Proving Temple's hypothesis for ¹Σg⁺, ³Σu⁺ and ¹Σu⁺ in BHe₂⁷⁺ (line, R = 1.5 bohr)

Two electrons move in the continuum around fixed nuclei: He(1), B and He(2) lie on a line in that order, with spacing R, where R = 1.5. In atomic units Ĥ = h₁ + h₂ + 1/r₁₂, with h = −∇²/2 − 2/r_He(1) − 5/r_B − 2/r_He(2). Energies omit the nuclear repulsion, 2·10/1.5 + 4/3 ≈ 14.667. The point group is D∞h, of whose rotations about the z axis only multiples of 45° are used to sort the states. In each of the sectors ¹Σg⁺ (totally symmetric), ³Σu⁺ (transforming like z) and ¹Σu⁺, the levels are E₀ ≤ E₁ ≤ …, with each multiplet counted once. How much repulsion must a bound on E₁ keep for Temple's inequality to bound E₀?

Bounds are rounded outwards (lower ones and ρ down, upper ones up). Gaps and widths come from the printed numbers, and the gaps are rounded up.

For a normalized ψ of K symmetrized correlated Gaussians, λ = ⟨Ĥ⟩ is an upper bound and r = (Ĥ − λ)ψ is the residual. If λ < ρ ≤ E₁, then (Ĥ − E₀)(Ĥ − ρ) ≥ 0, which gives Temple's E₀ ≥ λ − ‖r‖²/(ρ − λ). Even with half its kinetic energy, h is certified to stay above −32. So with T the electrons' kinetic energy and any s > 0, Ĥ + c ≥ (T + s)/2 for c = 64 + s/2. Dividing the product by Ĥ + c discounts the residual's short wavelengths, and gives the weighted bound E₀ ≥ λ − μ(ρ + c)/(ρ − λ) for a certified μ ≥ 2⟨r|(T + s)⁻¹|r⟩. Both norms are rounded up far enough to cover the rounding of λ.

The states of h below −1.82 are counted by the eigenvalues above 1 of its Birman–Schwinger kernel. Expanding that in 1950 Sturmians, with a bound on the rest, shows that eigenvalue number 32 is at most 0.983, so there are only 31: 7×σg + 4×σu + 4×πu + 2×πg + 2×δg + δu + φu. Gaussian orbitals |i⟩ approximate those, and 3×σu + 2×πu + 4×σg + πg + δg more, marked °, allow for correlation. Bounds on their residuals prove h ≥ Σ eᵢ|i⟩⟨i| − 1.82(1 − P), where P projects on all 46. These are the main ones used below, with their radius about the centre of charge, their mean inverse distance from each kind of centre (which shows where they sit) and their e:

orbital | √⟨r²⟩ | ⟨1/r_He(1)⟩ | ⟨1/r_B⟩ | e
1σg | 0.346 | 0.67 | 5.00 | −15.181
1σu | 1.24 | 1.04 | 1.05 | −6.552
2σg | 1.37 | 1.07 | 1.04 | −6.274
1πu | 1.01 | 0.62 | 1.32 | −5.555
3σg | 1.4 | 0.88 | 1.07 | −4.666
2σu | 1.5 | 1.04 | 1.06 | −4.424
4σg | 2.2 | 0.53 | 0.69 | −3.213
3σu | 2.3 | 0.60 | 0.52 | −2.922
4σu | 2.9 | 0.48 | 0.53 | −2.293
8σg° | 2.5 | 0.72 | 0.83 | −0.963
6σu° | 2.0 | 0.99 | 1.26 | −0.849
3πg° | 1.6 | 0.62 | 1.32 | −0.714
7σu° | 1.1 | 1.25 | 2.01 | 2.156
11σg° | 0.77 | 0.71 | 6.91 | 6.839

Without repulsion a configuration has its bare energy, the sum of its e. A state with an electron outside P is only known to lie above −15.181 − 1.82 = −17.001, a ceiling on every bound from these orbitals. Bazley's projection restores part of the repulsion: by Cauchy–Schwarz, 1/r₁₂ is at least the operator that is (Q r₁₂ Q)⁻¹ on a set Q of configurations and 0 elsewhere, so that replacement lowers every level. A bound is set either by an eigenvalue of the matrix inside Q or by something left outside. Q starts from the lowest two configurations. Each later step adds the lowest one outside if that holds the bound down, and otherwise the one that gains most at that step. The first few give a certificate: with their bare energies D on a diagonal and a rounded matrix M ≥ Q r₁₂ Q, completing squares in D + M⁻¹ − x leaves as many negative ones as there are eigenvalues below x. That is done with the exact M⁻¹ and shown rounded, without terms under 0.0005, and rounding M and x can leave it a little below the table's row for the same configurations. The conclusions use each table's last row, and not these short certificates. Each table also shows how far below λ the two bounds on E₀ fall with that ρ, rounded up.

¹Σg⁺ has 11·12/2 (σg⊗σg) + 7·8/2 (σu⊗σu) + 6·7/2 (πu⊗πu) + 3·4/2 (πg⊗πg) + 3·4/2 (δg⊗δg) + 1·2/2 (δu⊗δu) + 1·2/2 (φu⊗φu) = 129 configurations. With K = 128 (11 s), λ = −27.36705767, ‖r‖² = 2.79, s = 20, c = 74 and μ = 8.27×10⁻⁷.

added to Q | its bare energy | ρ set by | ρ | ρ − λ | Temple gap | weighted gap
nothing |  | 1σg 2σg | −21.455 | 5.91205767 | 0.472 | 0.00000736
(1σg)² | −15.181 − 15.181 = −30.362 | 1σg 2σg | −21.455 | 5.91205767 | 0.472 | 0.00000736
1σg 2σg | −15.181 − 6.274 = −21.455 | Q's matrix | −20.685 | 6.68205767 | 0.418 | 0.00000660
1σg 4σg | −15.181 − 3.213 = −18.394 | Q's matrix | −20.661 | 6.70605767 | 0.417 | 0.00000658
1σg 3σg | −15.181 − 4.666 = −19.847 | Q's matrix | −20.643 | 6.72405767 | 0.415 | 0.00000657
1σg 11σg° | −15.181 + 6.839 = −8.342 | Q's matrix | −20.636 | 6.73105767 | 0.415 | 0.00000656
1σg 8σg° | −15.181 − 0.963 = −16.144 | Q's matrix | −20.625 | 6.74205767 | 0.414 | 0.00000655
all 129 |  | Q's matrix | −20.567 | 6.80005767 | 0.411 | 0.00000650

Dropping the repulsion already gives ρ > λ. For the first three, with x = −20.662:

rows of M | rows of M⁻¹, to four decimals | diagonal of D + M⁻¹ − x
0.438  −0.104  −0.049 | 2.3402  0.2015  0.0832 | −7.3598
−0.104  1.331  −0.298 | 0.2015  0.7933  0.1172 | 0.0003
−0.049  −0.298  2.101 | 0.0832  0.1172  0.4945 | 2.7625

The quadratic form is about −7.360(v₁ − 0.027v₂ − 0.011v₃)² + 2.763(v₃ + 0.043v₂)² + 0.0007v₂². Outside Q nothing is below 1σg 3σg at −19.847, so E₁ ≥ −20.662, against the table's −20.661.

³Σu⁺ has 11·7 (σg⊗σu) + 6·3 (πu⊗πg) + 3·1 (δg⊗δu) = 98 configurations. With K = 128 (9.3 s), λ = −20.800937, ‖r‖² = 2.73, s = 20, c = 74 and μ = 1.11×10⁻⁵.

added to Q | its bare energy | ρ set by | ρ | ρ − λ | Temple gap | weighted gap
nothing |  | 1σg 2σu | −19.605 | 1.195937 | 2.29 | 0.000505
1σg 1σu | −15.181 − 6.552 = −21.733 | 1σg 2σu | −19.605 | 1.195937 | 2.29 | 0.000505
1σg 2σu | −15.181 − 4.424 = −19.605 | Q's matrix | −18.811 | 1.989937 | 1.38 | 0.000308
1σg 4σu | −15.181 − 2.293 = −17.474 | Q's matrix | −18.782 | 2.018937 | 1.36 | 0.000304
1σg 6σu° | −15.181 − 0.849 = −16.030 | Q's matrix | −18.752 | 2.048937 | 1.34 | 0.000300
1σg 7σu° | −15.181 + 2.156 = −13.025 | Q's matrix | −18.725 | 2.075937 | 1.32 | 0.000296
3σg 2σu | −4.666 − 4.424 = −9.090 | Q's matrix | −18.723 | 2.077937 | 1.32 | 0.000296
all 98 |  | Q's matrix | −18.686 | 2.114937 | 1.30 | 0.000291

Dropping the repulsion already gives ρ > λ. For the first three, with x = −18.783:

rows of M | rows of M⁻¹, to four decimals | diagonal of D + M⁻¹ − x
1.220  −0.377  −0.044 | 0.8992  0.2517  0.0494 | −2.0508
−0.377  1.422  −0.382 | 0.2517  0.8010  0.1155 | −0.0210
−0.044  −0.382  2.745 | 0.0494  0.1155  0.3812 | 1.6902

The quadratic form is about −2.051(v₁ − 0.123v₂ − 0.024v₃)² + 1.691(v₃ + 0.072v₂)² + 0.0011v₂². Outside Q nothing is below 1σg 3σu at −18.103, so E₁ ≥ −18.783, against the table's −18.782.

¹Σu⁺ has 11·7 (σg⊗σu) + 6·3 (πu⊗πg) + 3·1 (δg⊗δu) = 98 configurations. With K = 256 (43 s), λ = −20.7451564, ‖r‖² = 2.04, s = 20, c = 74 and μ = 2.12×10⁻⁶.

added to Q | its bare energy | ρ set by | ρ | ρ − λ | Temple gap | weighted gap
nothing |  | 1σg 2σu | −19.605 | 1.1401564 | 1.79 | 0.0001012
1σg 1σu | −15.181 − 6.552 = −21.733 | 1σg 2σu | −19.605 | 1.1401564 | 1.79 | 0.0001012
1σg 2σu | −15.181 − 4.424 = −19.605 | Q's matrix | −18.758 | 1.9871564 | 1.03 | 0.0000590
1σg 4σu | −15.181 − 2.293 = −17.474 | Q's matrix | −18.719 | 2.0261564 | 1.01 | 0.0000579
1σg 6σu° | −15.181 − 0.849 = −16.030 | Q's matrix | −18.671 | 2.0741564 | 0.984 | 0.0000566
1σg 7σu° | −15.181 + 2.156 = −13.025 | Q's matrix | −18.610 | 2.1351564 | 0.956 | 0.0000550
1πu 3πg° | −5.555 − 0.714 = −6.269 | Q's matrix | −18.607 | 2.1381564 | 0.955 | 0.0000550
all 98 |  | Q's matrix | −18.584 | 2.1611564 | 0.944 | 0.0000544

Dropping the repulsion already gives ρ > λ. For the first three, with x = −18.721:

rows of M | rows of M⁻¹, to four decimals | diagonal of D + M⁻¹ − x
1.183  −0.414  −0.061 | 0.9555  0.3051  0.0659 | −2.0565
−0.414  1.383  −0.400 | 0.3051  0.8524  0.1314 | −0.0316
−0.061  −0.400  2.736 | 0.0659  0.1314  0.3862 | 1.6332

The quadratic form is about −2.057(v₁ − 0.148v₂ − 0.032v₃)² + 1.635(v₃ + 0.086v₂)² + 0.0015v₂². Outside Q nothing is below 1σg 3σu at −18.103, so E₁ ≥ −18.721, against the table's −18.719.

Below, E₀ is enclosed by λ and the smallest gap. Separate Ritz calculations bound E₁ from above. The width of E₀'s enclosure is given relative to the ionization energy (the ion's ground energy, from a separate trial function, less this level's upper bound: −15.167 + 27.367 = 12.200 for ¹Σg⁺, −15.167 + 20.800 = 5.633 for ³Σu⁺, −15.167 + 20.745 = 5.578 for ¹Σu⁺).

sector | leading configurations of E₀ → E₁ (uncertified) | E₀ | width | E₁ | E₁ − E₀
¹Σg⁺ | (1σg)² (98%) → 1σg 2σg (96%) | [−27.36706417, −27.36705767] | 0.000053% | [−20.567, −20.530] | [6.800, 6.838]
³Σu⁺ | 1σg 1σu (97%) → 1σg 2σu (96%) | [−20.801228, −20.800937] | 0.0052% | [−18.686, −18.642] | [2.114, 2.160]
¹Σu⁺ | 1σg 1σu (96%) → 1σg 2σu (93%) | [−20.7452108, −20.7451564] | 0.00098% | [−18.584, −18.510] | [2.161, 2.236]

The second Ritz value of ψ's Gaussians, −20.440 in ¹Σg⁺, is above E₁ and would be a false ρ. The lowest triplet is ³Σu⁺, as the same methods give ³Σg⁺ ≥ −20.641, ³Πu ≥ −19.625, ³Πg ≥ −18.228 and at least −17.789 in every other sector.